Two-dimensional LiB⁷⁺ at a bond length of 1, odd in x: finding a lower bound with a short, complete proof

An electron moves in the xz plane around two fixed nuclei on the z axis: A, of charge 5, at z = −0.5, and B, of charge 3, at z = 0.5. The boron nucleus is A, not B. The electron's distances are a from A and b from B. E is the lowest level that is odd in x. In atomic units, without the constant Coulomb energy between A and B,
  H = −∇²/2 + V, with V = −5/a − 3/b.
A large variational calculation gives E ≈ −8.56454 (computed), and the continuum for this symmetry starts at 0. The task is to prove a lower bound without a basis set.

Use the elliptic coordinates λ = a + b and μ = a − b, and let p = λ² − μ², so that λ ≥ 1, −1 ≤ μ ≤ 1 and V = 4μ/p − 16λ/p. The lowest state is unique and has no nodes beyond those that its symmetry forces, so it is χ times a function of λ and μ, where χ = x. As ∇²χ = 0, ∇²(χf) = χΔf, where Δf = ∇²f + 2∇χ·∇f/χ. Then
  |∇λ|² = 4(λ² − 1)/p, |∇μ|² = 4(1 − μ²)/p, ∇λ·∇μ = 0, Δλ = 12λ/p, Δμ = −12μ/p.

The local energy of φ = χ exp(−S) is
  W = Hφ/φ = V + ΔS/2 − |∇S|²/2.
For any state ψ of this form, integration by parts gives ⟨ψ|H − W|ψ⟩ = ∫|∇ψ − ψ∇φ/φ|²/2 ≥ 0, so E ≥ inf W (Barta's inequality). Here S must be finite inside the region. It may have cusps, but no kink across a line, which would add a delta function to W. To be checked by hand, the proof must be short, so allow at most 20 terms in the numerator of W minus a constant, as one fraction in λ and μ. Limits are for ε → 0⁺. Proved bounds are rounded outwards.

A beam search adds simple terms to S one at a time, within that limit, with constants sized from the variational calculation. At each step it keeps up to three forms of S, judged by their gap to the computed E and the length of the numerator, and in all it tries about 130. The steps below retrace the start of the winning form, and show in hindsight that all but the last fall short of the final bound. Each new term is compared with others that are picked afterwards, from those that do clearly worse, or from the best few of those that are too long for the search.

Start with S = αλ + βμ, for which
  W = −2α²(λ² − 1)/p − 2β²(1 − μ²)/p + 2(3α − 8)λ/p + 2(2 − 3β)μ/p.
A search over simple configurations finds a few that bound inf W from above.
  At λ = 1, μ = ε − 1 (at A), εW tends to C₁ = 3α + 3β − 10, which must not be negative.
  At λ = 1.5, μ = 1 (on the axis, 0.25 from B), W is W₁ = −2α² + 36α/5 − 24β/5 − 16.
So inf W ≤ W₁ + 8C₁/5 = −2α² + 12α − 32 = −14 − 2(α − 3)². Whatever the coefficients, that is at most −14.

Some candidates for a term γf, with all the coefficients optimized (computed):
  f | terms in the numerator | best γ | inf W
  μ² | 7 | −0.45 | −9.0
  μ²/(3 + λ) | 24 | −2.1 | −9.1
  μ⁴ | 10 | −0.27 | −9.7
Another candidate within the limit, 1/(3 − μ), does better at this step. But the winning form has f = μ², for which Δf = 8(1 − 4μ²)/p, so that S = αλ + βμ + γμ² and
  W = 4γ(1 − μ²)/p − 2α²(λ² − 1)/p + 2(3α − 8)λ/p + 2(2 − 3β)μ/p − 12γμ²/p − 2(1 − μ²)(β + 2γμ)²/p.
A search over simple configurations finds a few that bound inf W from above.
  At λ = 1.5, μ = −2/3 (0.42 from A), W is W₁ = −18α²/13 − 8β²/13 + 64βγ/39 − 128γ²/117 + 324α/65 + 144β/65 − 112γ/65 − 192/13.
  At λ = 1.25, μ = 1 (on the axis, 0.13 from B), W is W₂ = −2α² + 40α/3 − 32β/3 − 64γ/3 − 256/9.
So inf W ≤ 260W₁/269 + 9W₂/269 = −378α²/269 − 160β²/269 + 1280βγ/807 − 2560γ²/2421 + 1416α/269 + 480β/269 − 640γ/269 − 4096/269 = −50608/5649 − 2(63α − 118)²/5649 − 40(6β − 8γ − 9)²/2421. Whatever the coefficients, that is at most −8.95.

Some candidates for a term δf, with all the coefficients optimized (computed):
  f | terms in the numerator | best δ | inf W
  λ² | 9 | no gain (meaning under about 1% of what is left to gain)
  1/λ² | 11 | 0.034 | −8.93
  ln(2 − μ²) | 15 | −0.23 | −8.96
  μ/(1 + λ) | 22 | −0.12 | −8.98
  μ³ | 9 | −0.10 | −8.70
  1/λ | 11 | 0.088 | −8.91
  λμ | 11 | no gain
Another candidate within the limit, 1/(4 − μ), does better at this step. But the winning form has f = μ³, for which Δf = 12(2μ − 5μ³)/p, so that S = αλ + βμ + γμ² + δμ³ and
  W = 4γ(1 − μ²)/p − 2α²(λ² − 1)/p + 2(3α − 8)λ/p + 2(2 − 3β)μ/p + 12δμ(1 − μ²)/p − 12γμ²/p − 18δμ³/p − 2(1 − μ²)(β + 2γμ + 3δμ²)²/p.
A search over simple configurations finds a few that bound inf W from above.
  At λ = 1.5, μ = −1 (on the axis, 0.25 from A), W is W₁ = −2α² + 36α/5 + 24β/5 − 48γ/5 + 72δ/5 − 112/5.
  At λ = 1.5, μ = 0.5 (0.50 from B), W is W₂ = −5α²/4 − 3β²/4 − 3βγ/2 − 9βδ/8 − 3γ²/4 − 9γδ/8 − 27δ²/64 + 9α/2 − 3β/2 + 9δ/8 − 11.
  At λ = 1.5, μ = −0.5 (0.50 from A), W is W₃ = −5α²/4 − 3β²/4 + 3βγ/2 − 9βδ/8 − 3γ²/4 + 9γδ/8 − 27δ²/64 + 9α/2 + 3β/2 − 9δ/8 − 13.
So inf W ≤ W₁/8 + 11W₂/80 + 59W₃/80 = −43α²/32 − 21β²/32 + 9βγ/10 − 63βδ/64 − 21γ²/32 + 27γδ/40 − 189δ²/512 + 387α/80 + 3β/2 − 6γ/5 + 9δ/8 − 139/10, which is concave. Whatever the coefficients, that is at most −8.66.

Some candidates for a term ηf, with all the coefficients optimized (computed):
  f | terms in the numerator | best η | inf W
  μ⁴ | 11 | −0.021 | −8.683
  μ⁶ | 14 | −0.0069 | −8.682
  μ²/(0.2 + μ²) | 25 | −0.0057 | −8.692
  ln(λ) | 11 | −0.16 | −8.607
  λ² | 11 | no gain
  ln(0.2 + μ²) | 17 | −0.0088 | −8.695
Another candidate within the limit, ln(1 + λ), does better at this step. But the winning form has f = ln(λ), for which Δf = 4(1/λ² + 2)/p, so that S = αλ + βμ + γμ² + δμ³ + η ln(λ).
The winning form has one more term, μ⁵, which raises inf W to about −8.585 (computed). But no short proof is found beyond this step, so stop here.
This step's optimum has α ≈ 1.99, β ≈ 0.947, γ ≈ −0.427, δ ≈ −0.101 and η ≈ −0.157. To leave room to round the coefficients, aim for E ≥ −8.61. No short proof of that is found, nor of E ≥ −8.62, so settle for E ≥ −8.64. The best bound proved along the way is E ≥ −8.61, with S = 199λ/100 + 189μ/200 − 171μ²/400 − μ³/10 − 31 ln(λ)/200, but its proof is not short enough to check by hand.

Round the coefficients to fractions one at a time, optimizing the rest again. Repeat with larger denominators, and keep the shortest proof found. With S = 1.995λ + 0.945μ − 0.425μ² − 0.1μ³ − 0.155 ln(λ),
  p(V + 8.64) = 8.64λ² − 16λ + 4μ − 8.64μ²
  pΔS/2 = −0.31/λ² − 0.62 + 11.97λ − 1.7 − 6.87μ + 6.8μ² + 3μ³
  p|∇S|²/2 = 2(1.995 − 0.155/λ)²(λ² − 1) + 2(1 − μ²)(0.945 − 0.85μ − 0.3μ²)²
The variables separate, as p(W + 8.64) = F + G with
  F = −0.26195/λ² − 1.2369/λ + 7.292 − 2.7931λ + 0.67995λ²
  G = −1.7 − 2.87μ − 1.84μ² + 3μ³ − 2(1 − μ²)(0.945 − 0.85μ − 0.3μ²)²
Numerically, F is lowest near λ = 1.00, at 3.680, and G near μ = −1.00, at −3.670. As p > 0, it is enough to prove F ≥ 3.675 and G ≥ −3.675.
Clearing the denominators of F,
  N = 20000λ²(F − 3.675) = −5239 − 24738λ + 72340λ² − 55862λ³ + 13599λ⁴
Put λ = 1 + w, with w ≥ 0. Then
  N = 100 + 6752w − 13652w² − 1466w³ + 13599w⁴
Rounding each coefficient down gives N ≥ 100Q, where
  Q = 1 + 67w − 140w² − 15w³ + 130w⁴
    Its terms come closest to cancelling near w = 0.67, so try simple squares, including some that are small there, and choose among them by linear programming:
    = w(2 − 3w)²(33 + 28w)/2 + 1 + w + 2w² + 9w³/2 + 4w⁴
Clearing the denominators of G,
  M = 20000(3.675 + G) = 3779 + 6860μ − 7299μ² − 24660μ³ + 2620μ⁴ + 20400μ⁵ + 3600μ⁶
Put μ = 1 − 2v, with 0 ≤ v ≤ 1. Then
  M = 5300 − 104724v + 769764v² − 2094560v³ + 2537920v⁴ − 1344000v⁵ + 230400v⁶
    = 2700(1 − 9v + 8v²)²(1 − v)² + 640(1 − v)(2 − 19v + 24v²)² + 2v²(1 − v)(751 + 1267v⁴) + 2(1 − v)⁴(20 + 32100v² + 1267v³) + 2v(1 − v²)²(318 + 451v) + 100v⁶
In the final forms, every term is a product of squares and of factors that are nonnegative in the allowed ranges, so W ≥ −8.64 everywhere, and E ≥ −8.64.